Lowest level of a quantum-well structure with 500 meV barriers

In this cross-section the outer rectangles reach to infinity. The inner columns are 3, 3 and 6 nm wide, and the inner rows, from the top, 6 and 4 nm high.

  1   [2]   3    4    5
 [6]  [7]  [8]  [9]  10
 11  [12] [13]  14   15
 16  [17]  18   19   20

Brackets mark the well material, with V = 0 and effective mass m = 0.04. Elsewhere V = 500 meV and m = 0.08. Bound the lowest level E of −∇·c∇ + V in the plane, where c = (38.1/m) meV·nm², and its binding energy below the continuum of the quantum wells. Then bound the probabilities of some well-occupied rectangles.

Bounds, including those on the binding energy and probabilities, are rounded outwards (lower ones down, upper ones up). Gaps, binding energies and the probabilities' ranges come from the printed bounds.

In meV and nm, c = 952.5 in the well and 476.3 outside. Motion along any one column or row costs at least that line's one-dimensional lowest level ε.

line | well widths | ε ≥
column 1, 6, 11, 16 | 6 nm | 97.8
column 2, 7, 12, 17 | unbounded | 0
column 3, 8, 13, 18 | 10 nm | 49
column 4, 9, 14, 19 | 6 nm | 97.8
column 5, 10, 15, 20 | no well | 500
row 1, 2, 3, 4, 5 | 3 nm | 207
row 6, 7, 8, 9, 10 | unbounded | 0
row 11, 12, 13, 14, 15 | 6 nm | 97.8
row 16, 17, 18, 19, 20 | 3 nm | 207

The outermost lines put the continuum's edge between 97.868 and 97.869. With ε as the potential along the other axis, and the smaller c throughout, the adiabatic bound is E ≥ 57.4 by columns and 47.4 by rows. Hard walls around a 6 nm strip give E ≤ 952.5×π²/36 ≤ 261.2, too high to show binding.

Hersch's method gives each shared border its own number p, and adds p∫ψ² over that border to the energy on one side and −p∫ψ² on the other, which changes nothing in total. Each rectangle then separates into intervals with these Robin coefficients at their ends (c∂ψ/∂n + pψ = 0), and E is at least the lowest rectangle's level. The table gives each interval's two coefficients and its ground state, with rounded constants and coordinates measured within the rectangle, and adds up the exact levels, each rounded down.

rectangle | x ends: ground state | y ends: ground state | level ≥
1 | (open, −190): exp(0.399x) | (−400, open): exp(−0.840y) | 500 − 75.9 − 336.0 = 88.1
2 | (190, 280): cos(0.380x − 0.48) | (−230, open): exp(−0.241y) | 137.7 − 55.6 = 82.1
3 | (−280, −10): cosh(0.619(3−x) − 0.034) | (−330, open): exp(−0.693y) | 500 − 182.7 − 228.7 = 88.6
4 | (10, 330): sin(0.225(6−x) + 0.31) | (−450, open): exp(−0.945y) | 500 + 24.1 − 425.2 = 98.9
5 | (−330, open): exp(−0.693x) | (−300, open): exp(−0.630y) | 500 − 228.7 − 189.0 = 82.3
6 | (open, −90): exp(0.0945x) | (380, 400): cos(0.308y − 0.91) | −8.6 + 90.5 = 81.9
7 | (90, 30): cos(0.200x − 0.44) | (100, 230): cos(0.216y − 0.45) | 37.9 + 44.3 = 82.2
8 | (−30, 130): cos(0.167x + 0.19) | (120, 330): cos(0.241y − 0.48) | 26.4 + 55.2 = 81.6
9 | (−130, 470): sinh(0.0678(6−x) + 0.14) | (310, 450): sin(0.303(6−y) + 0.57) | −4.4 + 87.6 = 83.2
10 | (−470, open): exp(−0.987x) | (430, 300): sin(0.370y + 0.39) | 500 − 463.9 + 65.2 = 101.3
11 | (open, −230): exp(0.483x) | (30, −380): cosh(0.800y + 0.079) | 500 − 111.1 − 305.0 = 83.9
12 | (230, 20): cos(0.269x − 0.73) | (310, −100): sin(0.127y + 0.37) | 69.1 + 15.3 = 84.4
13 | (−20, 320): cos(0.271x + 0.077) | (380, −120): sin(0.115y + 0.28) | 70.1 + 12.5 = 82.6
14 | (−320, 90): cosh(0.672(6−x) + 0.29) | (240, −310): cosh(0.652y + 1.0) | 500 − 215.2 − 202.4 = 82.4
15 | (−90, open): exp(−0.189x) | (390, −430): cosh(0.903y + 1.5) | 500 − 17.1 − 388.3 = 94.6
16 | (open, −440): exp(0.924x) | (open, −30): exp(0.0630y) | 500 − 406.6 − 1.9 = 91.5
17 | (440, 230): cos(0.438x − 0.81) | (open, −310): exp(0.325y) | 183.0 − 100.9 = 82.1
18 | (−230, 370): sinh(0.469(3−x) + 0.70) | (open, −380): exp(0.798y) | 500 − 104.7 − 303.3 = 92.0
19 | (−370, 200): cosh(0.777(6−x) + 0.60) | (open, −240): exp(0.504y) | 500 − 287.5 − 121.0 = 91.5
20 | (−200, open): exp(−0.420x) | (open, −390): exp(0.819y) | 500 − 84.0 − 319.4 = 96.6

Hence E ≥ 81.6, set by rectangle 8. Subdividing tightens this. Each row below uses the optimal p on its grid for the lower bound, and Rayleigh–Ritz with piecewise biquadratic functions for the upper one. Those end in exponential tails.

parts per inner side | per open side | numbers p | lower | upper | gap/binding | time
1 | 1 | 31 | 82.68 | 97.52 | 139% | 6 ms
2 | 2 | 142 | 86.07 | 87.77 | 16% | 30 ms
4 | 4 | 604 | 86.83 | 87.27 | 4.1% | 90 ms
8 | 8 | 2488 | 87.10 | 87.21 | 1.0% | 0.6 s
16 | 17 | 10676 | 87.176 | 87.205 | 0.27% | 5.9 s

It binds by 10.663 to 10.693 meV (the table divides by the first), where the adiabatic bound allows 40.5 and the certificate 16.3.

Add a potential ±v where the ground state has probability P. As a trial state it gives E(±v) ≤ E ± vP, so with E ≤ 87.205, Hersch's lower bounds on E(+v) and E(−v) confine P.

place | v | E(+v) ≥ | E(−v) ≥ | proved range of P | best trial state
6 | 5 | 88.479 | 85.509 | 25.4% to 34.0% | 29.6%
7 | 5 | 88.141 | 86.032 | 18.7% to 23.5% | 21.1%
8 | 5 | 87.974 | 86.194 | 15.3% to 20.3% | 17.8%
9 | 5 | 87.609 | 86.552 | 8.0% to 13.1% | 10.5%
the barrier | 5 | 87.394 | 86.804 | 3.7% to 8.1% | 5.9%